Intermediate Hamiltonians for a sum of inverse powers in two dimensions

In the continuum in two dimensions, H = −∇² + V(r) (ħ = 1, mass ½), with V(r) = −4/r + 2/r^(3/2). Bound the lowest level E with |m| = 1 and with |m| = 2, by splitting off a solvable Coulomb Hamiltonian H₀ and projecting the rest on N functions. Errors, in brackets, are relative to the binding energy.

Bounds are rounded outwards (lower ones down, upper ones up), and the Sturmians' κ and Z in the safe direction. Errors come from the printed numbers.

Write H = H₀ + W with W > 0. By Cauchy–Schwarz, W ≥ Σ|i⟩(B⁻¹)ᵢⱼ⟨j| for any N functions, where Bᵢⱼ = ⟨i|1/W|j⟩. Bazley takes H₀'s lowest eigenstates, so the levels are bounded below by those of an N×N matrix, but capped at the first level of H₀ that is left out. Ritz's upper bound uses ⟨i|W|j⟩ in place of B⁻¹. Integrals and eigenvalues are enclosed in interval arithmetic, and errors are measured from the middle of a validated node count's interval. The tables give that matrix's lowest eigenvalue, the cap, and the resulting bounds.

For |m| = 1, −0.6674300 < E < −0.6674299, and the next level is between −0.3155 and −0.3154. The base potential −4/r leaves W = 2/r^(3/2). H₀'s levels begin −16/9, −0.64 and −16/49, and its first two reduced radial functions are r^(3/2) e^(−4r/3) and (1 − 8r/15)r^(3/2) e^(−4r/5). In the first, ⟨1/W⟩ = 945√6 √π/4096 ≈ 1.001665, whose inverse 0.998338 replaces ⟨W⟩ = 4√6 √π/9 ≈ 1.92960. For N = 2, with normalized functions, B ≈ [[1.00166, −0.619010], [−0.619010, 5.06481]] and B⁻¹ ≈ [[1.07991, 0.131984], [0.131984, 0.213572]].
N | matrix's lowest | cap | lower | Ritz | lower, next level
1 | −0.7794 | −0.64 | −0.780 (17%) | 0.152 (123%) | −0.640 (103%)
2 | −0.7515 | −16/49 | −0.752 (13%) | −0.625 (6.4%) | −0.373 (18%)
3 | −0.7449 | −16/81 | −0.745 (12%) | −0.631 (5.5%) | −0.361 (14%)
4 | −0.7422 | −16/121 | −0.743 (11%) | −0.633 (5.2%) | −0.357 (13%)
6 | −0.7399 | −16/225 | −0.740 (11%) | −0.634 (5.0%) | −0.355 (13%)

The deeper base −12/r, tuned for N = 6, has the levels −16, −5.76 and −144/49. In its lowest state, ⟨1/W⟩ ≈ 0.0467296, whose inverse 21.3997 replaces ⟨W⟩ = 64/3 + 4√2 √π ≈ 31.3598. For N = 2, with normalized functions, B ≈ [[0.04672955, −0.01971703], [−0.01971703, 0.1565628]] and B⁻¹ ≈ [[22.6007, 2.84626], [2.84626, 6.74566]].
N | matrix's lowest | cap | lower | Ritz | lower, next level
1 | 5.400 | −5.76 | −5.76 (763%) | 15.4 (2410%) | −5.76 (1730%)
2 | −0.2047 | −144/49 | −2.94 (340%) | 0.079 (112%) | −2.94 (832%)
3 | −0.6428 | −16/9 | −1.78 (167%) | −0.621 (7.0%) | −1.78 (464%)
4 | −0.668214 | −144/121 | −1.191 (78%) | −0.6658 (0.24%) | −1.191 (278%)
6 | −0.66846 | −0.64 | −0.6685 (0.16%) | −0.6664 (0.15%) | −0.640 (103%)
The cap sets the lower bound on E at N = 1, 2, 3 and 4.

Bound Coulomb states are not complete, but the Sturmians Sₙ, which are r^(3/2) e^(−κr) times Laguerre polynomials orthonormal in the weight 1/r, are. With a base −Z/r, they make H₀ + κ² diagonal, with entries 2κ(n + 1.5) − Z for n = 0, 1, …. Projecting W on Sₙ/r then proves E ≥ −κ² if that diagonal plus B⁻¹ is positive, and no omitted entry is negative. Any Z ≥ 4 keeps W positive, and Z is taken about as large as the omitted entries allow. The Ritz column uses its own κ, at which −κ² is its result. For N = 1, κ = 0.818 and Z = 4.08 give the entries −1.626 and 0.01, and B⁻¹ ≈ 1.626063 lifts the first to 0.000063. For N = 2, κ = 0.81712 and Z = 5.7 give the entries −3.24864, −1.6144 and 0.01984. Then B ≈ [[0.30197995, −0.041429241], [−0.041429241, 0.32557043]], and the sum [[0.1216766, 0.4288770], [0.4288770, 1.511707]] has determinant 3.9×10⁻⁶.
N | κ | Z | lower | Sturmian Ritz | time
1 | 0.818 | 4.08 | −0.6692 (0.27%) | −0.606 (9.2%) | 40 ms
2 | 0.81712 | 5.7 | −0.66769 (0.039%) | −0.6660 (0.21%) | 90 ms
3 | 0.817019 | 7.3 | −0.667521 (0.014%) | −0.66704 (0.058%) | 0.1 s
4 | 0.81699 | 8.9 | −0.667473 (0.0065%) | −0.66727 (0.024%) | 0.2 s
6 | 0.8169721 | 12.2 | −0.667444 (0.0021%) | −0.667382 (0.0072%) | 0.4 s
From below, two Sturmians beat the best result with six bound states.

For |m| = 2, −0.35722167 < E < −0.35722166, and the next level is between −0.20404 and −0.20403. With the base −4/r, H₀'s levels begin −0.64, −16/49 and −16/81, and its first two reduced radial functions are r^(5/2) e^(−4r/5) and (1 − 8r/35)r^(5/2) e^(−4r/7). In the first, ⟨1/W⟩ = 45045√10 √π/65536 ≈ 3.85249, whose inverse 0.259572 replaces ⟨W⟩ = 0.07√10 √π ≈ 0.392349. For N = 2, with normalized functions, B ≈ [[3.85249, −2.10775], [−2.10775, 12.5354]] and B⁻¹ ≈ [[0.285871, 0.0480674], [0.0480674, 0.0878563]].
N | matrix's lowest | cap | lower | Ritz | lower, next level
1 | −0.3804 | −16/49 | −0.381 (6.7%) | −0.247 (31%) | −0.327 (60%)
2 | −0.3715 | −16/81 | −0.372 (4.1%) | −0.3479 (2.6%) | −0.222 (8.8%)
3 | −0.3693 | −16/121 | −0.370 (3.6%) | −0.3505 (1.9%) | −0.216 (5.9%)
4 | −0.3684 | −16/169 | −0.369 (3.3%) | −0.3515 (1.6%) | −0.215 (5.4%)
6 | −0.3675 | −16/289 | −0.368 (3.0%) | −0.3522 (1.4%) | −0.2129 (4.3%)

The deeper base −10/r, tuned for N = 6, has the levels −4, −100/49 and −100/81. In its lowest state, ⟨1/W⟩ ≈ 0.1977419, whose inverse 5.05710 replaces ⟨W⟩ = 24/5 + 7√π/8 ≈ 6.35090. For N = 2, with normalized functions, B ≈ [[0.1977419, −0.07444618], [−0.07444618, 0.4668895]] and B⁻¹ ≈ [[5.38007, 0.857859], [0.857859, 2.27862]].
N | matrix's lowest | cap | lower | Ritz | lower, next level
1 | 1.057 | −100/49 | −2.05 (474%) | 2.36 (761%) | −2.05 (905%)
2 | −0.2217 | −100/81 | −1.235 (246%) | −0.147 (59%) | −1.24 (508%)
3 | −0.34918 | −100/121 | −0.827 (132%) | −0.343 (4.0%) | −0.827 (305%)
4 | −0.3571775 | −100/169 | −0.592 (66%) | −0.35701 (0.059%) | −0.592 (190%)
6 | −0.35725002 | −100/289 | −0.357251 (0.0082%) | −0.357188 (0.0094%) | −0.347 (70%)
The cap sets the lower bound on E at N = 1, 2, 3 and 4.

With Sturmians, the entries are 2κ(n + 2.5) − Z. For N = 1, κ = 0.59788 and Z = 4.18 give the entries −1.1906 and 0.00516, and B⁻¹ ≈ 1.1906079 lifts the first to 7.9×10⁻⁶. For N = 2, κ = 0.597704 and Z = 5.3 give the entries −2.31148, −1.116072 and 0.079336. Then B ≈ [[0.428724146, −0.0418669015], [−0.0418669015, 0.446395628]], and the sum [[0.04258282, 0.2207847], [0.2207847, 1.144800]] has determinant 2.9×10⁻⁶.
N | κ | Z | lower | Sturmian Ritz | time
1 | 0.59788 | 4.18 | −0.35747 (0.070%) | −0.3475 (2.7%) | 50 ms
2 | 0.597704 | 5.3 | −0.357251 (0.0082%) | −0.35701 (0.059%) | 0.1 s
3 | 0.597685 | 6.5 | −0.3572274 (0.0016%) | −0.357185 (0.010%) | 0.2 s
4 | 0.5976818 | 7.7 | −0.3572236 (0.00054%) | −0.357211 (0.0030%) | 0.3 s
From below, three Sturmians beat the best result with six bound states.